The ground-state spin of Cr₉ as a ring of 9 with second-neighbour bonds

All 9 sites are Cr³⁺ (s = 3/2). H = Σ J Sᵢ·Sⱼ over 18 bonds (model values, cm⁻¹):
J = 10 on 1–3, 1–8, 2–4, 2–9, 3–5, 4–6, 5–7, 6–8, 7–9
J = 4 on 1–2, 1–9, 2–3, 3–4, 4–5, 5–6, 6–7, 7–8, 8–9
Without diagonalizing, which total spin from 1/2 to 27/2 has the least energy E(S)? M is the total Sᶻ.

Bounds are rounded outwards (lower ones down, upper ones up). Differences and the percentage come from the printed bounds.

Lieb–Mattis fails on the loop 1–2–3–1, with its 3 antiferromagnetic bonds. A best collinear state turns 2, 3, 6, 7 down and frustrates 1–8, 1–9, 2–3, 4–5, 6–7, 8–9, for an energy −283.5 + 2×67.5 = −148.5 and |M| = 3/2.

S(A) sums the spins on the sites A, and a ⊗ b → c gives the sizes of two spins and of their sum. In a coupled state Sᵢ acts as gᵢS(A) (projection theorem), with g = 1 at first. Joining A to B adds the energy K times the product S(A)·S(B), where K = Σ J gᵢgⱼ over the bonds between them:
  Align S(1,6) to 3: g = 1/2.
  Align S(3,7) to 3: g = 1/2.
  S(1,6) with S₈, 3 ⊗ 3/2 → 3/2: product (3.75 − 12 − 3.75)/2 = −6, K = 2×10×(1/2) = 10, energy −60; g scales by (12 − 6)/3.75 = 8/5 and −3/5.
  S(1,6,8) with S₂, 3/2 ⊗ 3/2 → 3: product (12 − 3.75 − 3.75)/2 = 2.25, K = 4×(4/5) = 3.2, energy 7.2; g scales by 1/2 and 1/2.
  S(1,2,6,8) with S₄, 3 ⊗ 3/2 → 3/2: product (3.75 − 12 − 3.75)/2 = −6, K = 10×(1/2) + 10×(2/5) = 9, energy −54; g scales by (12 − 6)/3.75 = 8/5 and −3/5.
  S(3,7) with S₅, 3 ⊗ 3/2 → 3/2: product (3.75 − 12 − 3.75)/2 = −6, K = 2×10×(1/2) = 10, energy −60; g scales by (12 − 6)/3.75 = 8/5 and −3/5.
  S(1,2,4,6,8) with S(3,5,7), 3/2 ⊗ 3/2 → 2: product (6 − 3.75 − 3.75)/2 = −0.75, K = 10×(16/25)×(4/5) + 4×(4/5)×(4/5) + 4×(−3/5)×(4/5) + 4×(−3/5)×(−3/5) + 4×(−3/5)×(16/25) + 4×(16/25)×(4/5) + 4×(−12/25)×(4/5) = 6.176, energy −4.632; g scales by 1/2 and 1/2.
  S(1…8) with S₉, 2 ⊗ 3/2 → 1/2: product (0.75 − 6 − 3.75)/2 = −4.5, K = 4×(8/25) + 2×10×(2/5) + 4×(−6/25) = 8.32, energy −37.44.
So min E ≤ −2×60 + 7.2 − 54 − 4.632 − 37.44 = −208.872, with S = 1/2. A matrix-product state certifies E(1/2) ≤ −237.15. Any sector with a lower bound above that is out.

Split H − 47M into solvable pieces and their symmetry images, whose minima add up to a lower bound. M′ is a piece's own M:
  8 S₁·S₃ − 16M′ is least at 3/2 ⊗ 3/2 → 1: 8×(−2.75) − 16×1 = −38; likewise S₁·S₈, S₂·S₄, S₂·S₉, S₃·S₅, S₄·S₆, S₅·S₇, S₆·S₈ and S₇·S₉
  S(1,2,3)² − 5M′ is least at spin 3/2: 3.75 − 5×(3/2) = −3.75 [9 images]
Bonds in several pieces get their full J: 2×2 = 4 on 1–2; 8 + 2 = 10 on 1–3 (and bonds equivalent by symmetry). The pieces' fields total 2×16 + 3×5 = 47 on every site. Subtract the squares' s(s+1) terms, 101.25. The sum is −9×38 − 9×3.75 − 101.25 = −477, so at M = S, E(S) ≥ −477 + 47S. That reaches −237.15 at S ≈ 5.10, and excludes S ≥ 11/2.

A moment bound minimizes ⟨H⟩ requiring only ⟨O†O⟩ ≥ 0 for spin polynomials O of a given degree (at degree 3, scalars and vectors on connected sites), and that S² acts as S(S+1) in the moments used. Optimality adds two facts about a sector's lowest state: ⟨[H, Sᵢ·Sⱼ×Sₖ]⟩ = 0, and ⟨[O, [H, O]]⟩ ≥ 0 for O = Σ c Sᵢ·Sⱼ. Certified bounds on E(S) (costs are for S = 1/2), with a dash where one wasn't run:
S | multiplets | degree 1 (4 moments, <0.1 s) ≥ | degree 2 (54, <0.1 s) ≥ | + optimality (54, 0.1 s) ≥ | + degree 3 (368, 0.7 s) ≥ | trial ≤
1/2 | 2400 | −291.82 | −240.77 | −240.29 | −238.50 | −237.15
3/2 | 4269 | −284.25 | −233.41 | −232.86 | −230.68 | −227.38
5/2 | 5256 | −271.64 | −220.66 | – | – | –
7/2 | 5300 | −253.98 | −202.36 | – | – | –
9/2 | 4600 | −231.28 | −178.32 | – | – | –
The spins not listed are already excluded.

Degree 1 removes S = 9/2; degree 2 removes S = 3/2, 5/2 and 7/2. E(1/2) is enclosed to 1.35 cm⁻¹ (0.57% of 237.15). So the ground state has S = 1/2, and not the collinear 3/2. The lowest level of another spin lies between −230.68 + 237.15 = 6.47 and −227.38 + 238.5 = 11.12 cm⁻¹ higher.

Uncertified, symmetrized ⟨Sᵢ·Sⱼ⟩ at S = 1/2 in the last relaxation (trial state in brackets), for one bond of each symmetry class: 0.20 (0.21) on 1–2, −2.73 (−2.72) on 1–3.